Zero-point energy of ²⁷Al¹²C⁺ from local energies

The ³Σ⁻ state of ²⁷Al¹²C⁺, not rotating and with electron spin ignored, is modelled in cm⁻¹ on the whole line by

H = −14.8 d²/dx² + V, V = 4874y² + 910y³ + 250y⁴, y = 1 − e⁻ˣ < 1.

Here x = 2.7(r − 1.969) for a bond length r in Å, and the reduced mass 8.3059 u gives the kinetic coefficient K = 14.8. V was fitted to B3LYP/def2-TZVPP energies from 1.75 to 2.41 Å (rms error 4 cm⁻¹ about its unrounded minimum) and made to keep a single well outside that range; the rounded numbers define H.

Enclose the lowest eigenvalue E₀, and test the spectroscopic formulas for ²⁷Al¹²C⁺ against it. All claims are about this model, not about experiment.

Bounds, including any figure marked "at least", are rounded outwards (lower ones down, upper ones up). Slacks and percentages come from the printed numbers.

Expanding, V = 4874(x² − 0.8133x³ + 0.3546x⁴ + …). Perturbation theory then gives levels Y₀₀ + ωₑ(v + ½) − ωₑxₑ(v + ½)², with ωₑ = 2√(14.8·4874) = 537.15994, ωₑxₑ = 10.48378 and Dunham's constant Y₀₀ = −0.17359.

A Morse curve D(y − η)² has levels (2v + 1)√(KD)(1 − η) − K(v + ½)². With D = 4081 and η = −0.0079, V minus that curve is about −0.2547 − 64.48y + 793y² + 910y³ + 250y⁴, which is at least −1.51 (lowest at y = 0.038). So

E₀ ≥ √(14.8·4081)·1.0079 − 14.8/4 − 1.51 ≥ 242.4.

For A = d/dx + W(y), H = K A†A + U with U = V − KW² + K(1 − y)dW/dy, so E₀ ≥ min U. A linear W repeats the Morse comparison. A term wy² in W would cancel the 910y³ at w ≈ 1.70, and keeps U bounded below for |w| < √(250/14.8) = 4.11. Take

W = −0.4066 + 18.114y + 1.686y²,
U ≈ 265.64 − 0.1731y − 11.75y² + 6.01y³ + 207.9y⁴.

U has minima 265.474 at y = −0.176 and 265.473 at y = 0.161, so E₀ ≥ 265.47. That removes 99% of the Morse bound's slack. It is still 0.32 under the best upper bound below, 265.790882. In an uncertified grid solution the discarded K⟨A†A⟩ accounts for 0.0013 cm⁻¹, and the rest is the mean of U above the bound.

From above, take φ = exp(−17.74x − 18.1e⁻ˣ). Integrating by parts, 36.2⟨yⁿ⁺¹⟩ = (0.72 − n)⟨yⁿ⟩ + n⟨yⁿ⁻¹⟩, so ⟨y⟩ = 0.01989, ⟨y²⟩ = 0.02747047, ⟨y³⟩ = 0.0001275 and ⟨y⁴⟩ = 0.002269. The kinetic energy is 14.8·17.74/2, and

E₀ ≤ ⟨H⟩ ≈ 131.2760 + 133.8911 + 0.1161 + 0.5671, at most 265.851.

The local energy Hφ/φ ≈ 265.96 − 75.01y + 25.37y² + 910y³ + 250y⁴ has variance σ² = 94.848. Also V ≥ 4150(y + 0.023)² − 14, which puts E₁ above 713.2. Temple's inequality, E₀ ≥ ⟨H⟩ − σ²/(E₁ − ⟨H⟩), then lowers ⟨H⟩ by 94.848/(713.2 − 265.851) ≈ 0.2120, to E₀ ≥ 265.638.

Now multiply φ by a polynomial F(y). Any positive ψ gives Barta's bound E₀ ≥ min Hψ/ψ, which is the factorization with W = −ψ′/ψ; a linear program chooses F for it. Temple's bound uses the F of lowest energy (Ritz's). Each slack is the distance below 265.790882, relative to the anharmonic shift |E₀ − ωₑ/2| = 2.79.

degree ≤ | Barta | slack | Temple | slack | Ritz (upper) | time
0 | −3972.1 | 152000% | 265.638 | 5.5% | 265.851 | 300 ms
2 | 85.2 | 6470% | 265.65 | 5.0% | 265.850 | 500 ms
4 | 264.1 | 61% | 265.7875 | 0.12% | 265.79152 | 400 ms
6 | 265.59 | 7.2% | 265.790876 | 0.00022% | 265.790882 | 600 ms
8 | 265.764 | 0.96% | 265.790880 | 7.2×10⁻⁵% | 265.790882 | 1.6 s

Barta's certificate for degree ≤ 6 is F = 1 + 0.04852y + 0.0176y² − 0.5514y³ − 0.508y⁴ − 0.22y⁵ + 0.214y⁶. Its local energy dips to 265.608 at y = −0.403, 265.591 at y = −0.079 and 265.592 at y = 0.194, while φ has an rms width of 0.16 in y. Sturm's theorem shows that neither F nor (H − 265.59)(Fφ)/φ has a root with y ≤ 1.

Barta's bound passes Temple's for φ alone at degree 8. For ²⁷Al¹²C⁺ the best enclosure is 265.790880 ≤ E₀ ≤ 265.790882 cm⁻¹. Hence ωₑ/2 = 268.58 is too high by at least 2.7, ωₑ/2 − ωₑxₑ/4 = 265.959 is too high by at least 0.16 and ωₑ/2 − ωₑxₑ/4 + Y₀₀ = 265.78544 is too low by at least 0.0054.

Gaps and ratios use the printed bounds unless stated. Intermediate decimals and uncertified values are each rounded from full precision. The final lower bound is the table's at degree 8, and the worked certificates are lower rungs.